Three bosons in a box, in one dimension

Three bosons (ħ = m = 1) move in the continuum between hard walls at x = ±5. They have the Rydberg-dressed repulsion w(r) = 0.5/[1 + r⁶]. E is the lowest level, and E′ the second level.

Bounds, including those on one-particle levels, are rounded outwards (lower ones down, upper ones up). Gaps come from the printed numbers.

The lowest one-particle levels are:
orbital | free wavenumber | energy | certified at least
1 | (1/10)π | 0.049 | 0.049
2 | (1/5)π | 0.197 | 0.197
3 | (3/10)π | 0.444 | 0.444
4 | (2/5)π | 0.790 | 0.789
Dropping w gives E ≥ 3 × 0.049 = 0.147.

A preliminary trial state gives E ≤ 0.46. Bazley's inequality w ≥ P[P(w + c)⁻¹P]⁻¹P − c holds for any projection P and shift c > 0. If P keeps the orbital products with energy under the cutoff 0.46 + 3c, all others stay at or above 0.46, and a finite matrix gives the bound. Projected singly, the pairs in the orbitals (1,1,1), even or odd under exchange, would trade means for harmonic means:
pair | number | ⟨w⟩ | 1/⟨1/(w + 0.1)⟩ − 0.1
(1,1) even | 3 | 0.152 | 0.050
First order is about 0.147 + 3 × 0.152 ≈ 0.603. The cutoff 0.76 keeps six states and gives 0.321. The best trial state's main configurations in the first eight orbitals have these uncertified weights.
orbitals | energy | in that matrix's lowest state | in the best trial state
(1,1,1) | 3 × 0.049 = 0.147 | 0.9203 | 0.7742
(1,2,2) | 0.049 + 2 × 0.197 = 0.443 | 0.0480 | 0.1186
(1,1,3) | 2 × 0.049 + 0.444 = 0.542 | 0.0317 | 0.0861
(1,3,3) | 0.049 + 2 × 0.444 = 0.937 | left out | 0.0066
(1,4,4) | 0.049 + 2 × 0.789 = 1.627 | left out | 0.0027
(2,3,4) | 0.197 + 0.444 + 0.789 = 1.430 | left out | 0.0023
(2,2,3) | 2 × 0.197 + 0.444 = 0.838 | left out | 0.0022
all others | – | under 0.0005 | 0.0073

Rayleigh–Ritz gives upper bounds, and gaps are relative to w's effect, 0.310.
c | cutoff | states | lower | upper | gap | time
0.1 | 0.76 | 6 | 0.32 | 0.49 | 55% | 60 ms
0.3 | 1.36 | 15 | 0.411 | 0.474 | 20% | 50 ms
1 | 3.46 | 57 | 0.4525 | 0.4581 | 1.8% | 60 ms
2 | 6.46 | 138 | 0.45612 | 0.45680 | 0.22% | 80 ms
5 | 15.46 | 506 | 0.45655 | 0.45675 | 0.065% | 0.22 s
10 | 30.46 | 1386 | 0.4566906 | 0.4567004 | 0.0032% | 1.3 s
At the fixed cutoff 15.46, c = 0.25 gives 0.45466, c = 2.5 gives 0.45637, c = 5 gives 0.45655 and c = 5.5 gives only the omitted states' 15.46 − 3 × 5.5 = −1.04. Altogether 0.4566906 ≤ E ≤ 0.4567004.

The same method encloses the other states.
state | bound without w | main orbitals and weight | lower | upper | minus E
second level | 0.295 | (1,1,2), 75% | 0.684876 | 0.684888 | [0.2281756, 0.2281974]
third level | 0.443 | (1,2,2), 54% | 0.853703 | 0.853718 | [0.3970026, 0.3970274]

Other repulsions give:
w | E | E′ − E
0.05/[1 + r⁶] | [0.19158, 0.19159] | [0.15718, 0.15721]
0.125/[1 + r⁶] | [0.24973, 0.24976] | [0.17074, 0.17081]
0.25/[1 + r⁶] | [0.33142, 0.33150] | [0.19184, 0.19201]
0.75/[1 + r⁶] | [0.54956, 0.54992] | [0.25917, 0.25997]